Dicke model of 10 + 5 + 10 qubits

Qubits with Pauli matrices X, Y, Z form groups of N = 10, 5 and 10, and Σₛ sums over group s. They couple to an untruncated mode through q = a + a† and yₛ = ΣₛXᵢ/√Nₛ. In units of a's quantum,
H = a†a + 0.125Σ₁Zᵢ + 0.25Σ₂Zᵢ + 0.5Σ₃Zᵢ + 0.3qy₁ + 0.2qy₂ + 0.4qy₃.
Enclose the ground energy E over all spin sectors, and ⟨q²⟩.

Bounds are rounded outwards (lower ones down, upper ones up), and product states' energies are rounded up. Gaps come from the printed numbers.

With |A|² = A†A, a†a = |a − a†|²/4 + q²/4 − 1/2, so the commuting coordinates x = (q, y₁, y₂, y₃) have the potential xᵀKx/4, with K = [1, 0.6, 0.4, 0.8; 0.6, 0, 0, 0; 0.4, 0, 0, 0; 0.8, 0, 0, 0]. The qubits' splittings are Δ = 0.25, 0.5, 1. If each group were an oscillator (Holstein–Primakoff), the squared frequencies would be the eigenvalues of diag(1, 0.25, 0.5, 1)(K + diag(0, 0.25, 0.5, 1)), so z⁴ − 2.3125z³ + 0.830625z² + 0.05375z − 0.021875 = 0 and z ≈ −0.158, 0.165, 0.453, 1.85. A negative root means that ⟨X⟩ = 0 is unstable at large N, so there is no estimate. A product state with ⟨X⟩ = 0.959, 0.848, 0.749, and each mode in its best Gaussian state, gives E ≤ −9.3312. Ritz's method on 3822 permutation-symmetric states about it gives E ≤ −9.3738, a gain of C ≈ 0.0426.

From below, subtract |A|²/4 for one operator A on each mode and each qubit, as if the ground state were a Gaussian in x.
For a: A = (a − a†) + 0.949q + 0.76y₁ + 0.369y₂ + 0.519y₃. Its commutator leaves (0.949 − 1)/2 = −0.0255.
For a qubit of group 1: A = −icY + 0.938(X − y₁/√10) + (0.072q + 0.235y₁ − 0.112y₂ − 0.062y₃)/√10. Its own X has the weight 0.938 + (0.235 − 0.938)/10 = 0.8677, so c = 0.25/0.8677 ≈ 0.28812 makes the commutator supply 0.125Z. In the sum over the group, Σ(X − y/√N)² = N − y² and its cross terms cancel, so the group costs 10(c² + 0.938²)/4 ≤ 2.4072.
For a qubit of group 2: A = −icY + 0.973(X − y₂/√5) + (0.106q − 0.339y₁ + 0.883y₂ − 0.065y₃)/√5. Its own X has the weight 0.973 + (0.883 − 0.973)/5 = 0.955, so c = 0.5/0.955 ≈ 0.52356, and the cost is 5(c² + 0.973²)/4 ≤ 1.5261.
For a qubit of group 3: A = −icY + 1.233(X − y₃/√10) + (0.285q − 0.361y₁ − 0.126y₂ + 1.113y₃)/√10. Its own X has the weight 1.233 + (1.113 − 1.233)/10 = 1.221, so c = 1/1.221 ≈ 0.81900, and the cost is 10(c² + 1.233²)/4 ≤ 5.4777.
Let W's rows be the linear forms in x that end each A. What is left of K is
K + diag(0, 0.938², 0.973², 1.233²) − WᵀW = [0.001754, 0.000659, 0.000195, 0.001618; 0.000659, 0.001777, −0.000269, −0.000112; 0.000195, −0.000269, 0.002459, −0.000822; 0.001618, −0.000112, −0.000822, 0.00409].
That is positive semidefinite, with the nonzero pivots 0.0018, 0.0015, 0.0024, 0.0017, so E ≥ −0.0255 − 2.4072 − 1.5261 − 5.4777 = −9.4365.

With more digits, and with parts of W left out:
restriction | lower bound | gap/C | time
no x in the mode's A (adiabatic) | −9.832 | 11 | 20 ms
W diagonal | −10.384 | 24 | 10 ms
no q in the qubits' A | −9.469 | 2.2 | 20 ms
no y in the mode's A | −9.819 | 10 | 20 ms
no restriction | −9.4315 | 1.4 | 20 ms

Re-optimized squares give H + 0.05q² ≥ −8.6207 and H − 0.01q² ≥ −9.6503. Subtracting E ≤ −9.3738 and dividing shows 15.062 ≤ ⟨q²⟩ ≤ 27.65 in the ground state, where a's vacuum has 1.

With one thing changed, and C taken afresh in each row:
change | product state's ⟨X⟩ | its energy | oscillator estimate | E | gap/C
mode–qubit couplings × 0.25 | 0, 0, 0 | −7.5000000 | −7.5116596 | [−7.5116403, −7.5116369] | 2.9e-4
× 0.5 | 0, 0, 0 | −7.50000 | −7.55552 | [−7.55476, −7.55459] | 0.0031
× 0.75 | 0.776, 0.501, 0.379 | −7.663 | unstable | [−7.796, −7.756] | 0.43
× 1.5 | 0.994, 0.972, 0.946 | −16.961 | unstable | [−17.020, −16.974] | 3.5
× 2 | 0.998, 0.991, 0.983 | −28.9031 | unstable | [−28.9386, −28.9075] | 7.1
each N × 4 | 0.959, 0.848, 0.749 | −37.325 | unstable | [−37.423, −37.366] | 1.4
each N × 20 | 0.959, 0.848, 0.749 | −186.625 | unstable | [−186.723, −186.666] | 1.4